A particle in a polyiamond of 36 triangles

·· ·· ·· ·· ·· ▲A ·· ▲B ▼C ▲D
·· ·· ▲E ·· ▲F ▼G ▲H ▼I ▲J ▼K
▼L ▲M ▼N ▲O ▼P ▲Q ▼R ▲S ▼T ▲U
▲V ▼W ▲X ▼Y ▲Z ▼a ▲b ▼c ▲d ▼e
▼f ·· ·· ·· ·· ▲g ▼h ▲i ·· ··
·· ·· ·· ·· ·· ▼j ·· ·· ·· ··

These equilateral triangles of side 1 are joined along their common edges. Bound the lowest eigenvalue λ₁ of the continuum −∇² with hard walls. How fast do the bounds converge?

Bounds are rounded outwards (lower ones down, upper ones up), and the tabulated levels μ are rounded down. Gaps and errors come from the printed numbers.

The area is 9√3, so Faber–Krahn gives λ₁ ≥ 1.165. Along the three lattice directions, chord lengths ℓ are at most (5, 5, 4) in S, b and c; (5, 4, 4) in P, Q, R and a; (5, 5, 3) in T. Each chord costs at least π²/ℓ², |∇ψ|² is 2/3 of the three squared derivatives' sum, and no triangle, listed or not, has a smaller Σ1/ℓ² than the first, so λ₁ ≥ (2π²/3)(1/25 + 1/25 + 1/16) ≥ 0.9376.

Crouzeix–Raviart functions are linear on each triangle and match only at edge midpoints. Their lowest level μ obeys μu = 16u − 4s, where s sums u over the other edges of an edge's two triangles. By Collatz–Wielandt, the largest s/u for any positive u on the 42 inner edges bounds μ from below:

edge | u | s | s/u ≤
AG | 28 | 39 + 61 = 100 | 3.572
BC | 13 | 37 + 7 = 44 | 3.385
BI | 37 | 13 + 66 + 54 = 133 | 3.595
CD | 7 | 13 + 12 = 25 | 3.572
DK | 12 | 7 + 34 = 41 | 3.417
EN | 19 | 25 + 41 = 66 | 3.474
FG | 39 | 28 + 49 + 61 = 138 | 3.539
FP | 49 | 39 + 59 + 78 = 176 | 3.592
GH | 61 | 28 + 39 + 66 + 86 = 219 | 3.591
HI | 66 | 37 + 61 + 86 + 54 = 238 | 3.607
HR | 86 | 61 + 66 + 93 + 91 = 311 | 3.617
IJ | 54 | 37 + 66 + 34 + 56 = 193 | 3.575
JK | 34 | 12 + 54 + 56 = 122 | 3.589
JT | 56 | 54 + 34 + 73 + 41 = 202 | 3.608
LM | 12 | 25 + 18 = 43 | 3.584
MN | 25 | 19 + 12 + 18 + 41 = 90 | 3.600
MW | 18 | 12 + 25 + 10 + 15 = 62 | 3.445
NO | 41 | 19 + 25 + 59 + 45 = 148 | 3.610
OP | 59 | 49 + 41 + 45 + 78 = 213 | 3.611
OY | 45 | 41 + 59 + 26 + 34 = 160 | 3.556
PQ | 78 | 49 + 59 + 93 + 81 = 282 | 3.616
QR | 93 | 86 + 78 + 81 + 91 = 336 | 3.613
Qa | 81 | 78 + 93 + 51 + 69 = 291 | 3.593
RS | 91 | 86 + 93 + 73 + 76 = 328 | 3.605
ST | 73 | 56 + 91 + 76 + 41 = 264 | 3.617
Sc | 76 | 91 + 73 + 66 + 44 = 274 | 3.606
TU | 41 | 56 + 73 + 17 = 146 | 3.561
Ue | 17 | 41 + 17 = 58 | 3.412
VW | 10 | 18 + 3 + 15 = 36 | 3.600
Vf | 3 | 10 | 3.334
WX | 15 | 18 + 10 + 26 = 54 | 3.600
XY | 26 | 45 + 15 + 34 = 94 | 3.616
YZ | 34 | 45 + 26 + 51 = 122 | 3.589
Za | 51 | 81 + 34 + 69 = 184 | 3.608
ab | 69 | 81 + 51 + 66 + 49 = 247 | 3.580
bc | 66 | 76 + 69 + 49 + 44 = 238 | 3.607
bh | 49 | 69 + 66 + 21 + 20 = 176 | 3.592
cd | 44 | 76 + 66 + 17 = 159 | 3.614
de | 17 | 17 + 44 = 61 | 3.589
gh | 21 | 49 + 6 + 20 = 75 | 3.572
gj | 6 | 21 | 3.500
hi | 20 | 49 + 21 = 70 | 3.500

So μ ≥ 16 − 4×264/73 = 112/73, from ST. Liu's bound 1/λ₁ ≤ 1/μ + (0.1893h)² allows for what such functions miss on triangles of side h. With h = 1 it gives λ₁ ≥ 1.454. From above, take a continuous piecewise linear ψ with these values on the lattice with h = 1/2, where dots lie on the wall:

                         ·       ·   ·   ·
                       ·   ·   ·   3   2   ·
             ·       ·   3   ·   6   6   3   ·
           ·   ·   ·   7  11  12  11   6   ·
 ·   ·   ·   2   ·   9  16  18  17  11   ·
   ·   1   3   5  10  16  20  20  16   8   ·
     ·   2   5   8  13  17  18  16  11   4   ·
   ·   1   2   4   6   9  11  11   8   4   ·
 ·   0   ·   ·   ·   ·   ·   5   ·   ·   ·
   ·   ·               ·   1   1   ·
     ·               ·   0   ·   ·   ·
                       ·   ·
                         ·

With Σψ² = 4915 and Σψψ′ = 12866 over neighbouring pairs, λ₁ ≤ 32(14745 − 12866)/(14745 + 12866) ≤ 2.178. On finer meshes, the same two methods give:

h | edges | μ | lower | upper | gap/upper | time
1/2 | 192 | 1.815977 | 1.7869 | 2.1669 | 18% | 20 ms
1/4 | 816 | 1.9030 | 1.8949 | 2.0378 | 7.0% | 30 ms
1/8 | 3360 | 1.938888 | 1.93678 | 1.99296 | 2.8% | 70 ms
1/16 | 13632 | 1.953736 | 1.95320 | 1.97605 | 1.2% | 0.9 s (also bounding λ₂ to λ₅)

Given λ₂ ≥ 3.72 from the last mesh, Lehmann–Goerisch with 3865 quartic functions narrows this to 1.96449 ≤ λ₁ ≤ 1.96461.

Against λ₁ ≈ 1.96455, halving h divides the lower bound's error by 2.55, 2.51 and 2.45 in turn, and the upper bound's by 2.76, 2.58 and 2.47. The widest corners are 300°, where ψ grows as r^(3/5), so the factor should tend to 2^(6/5) = 2.30 rather than 4.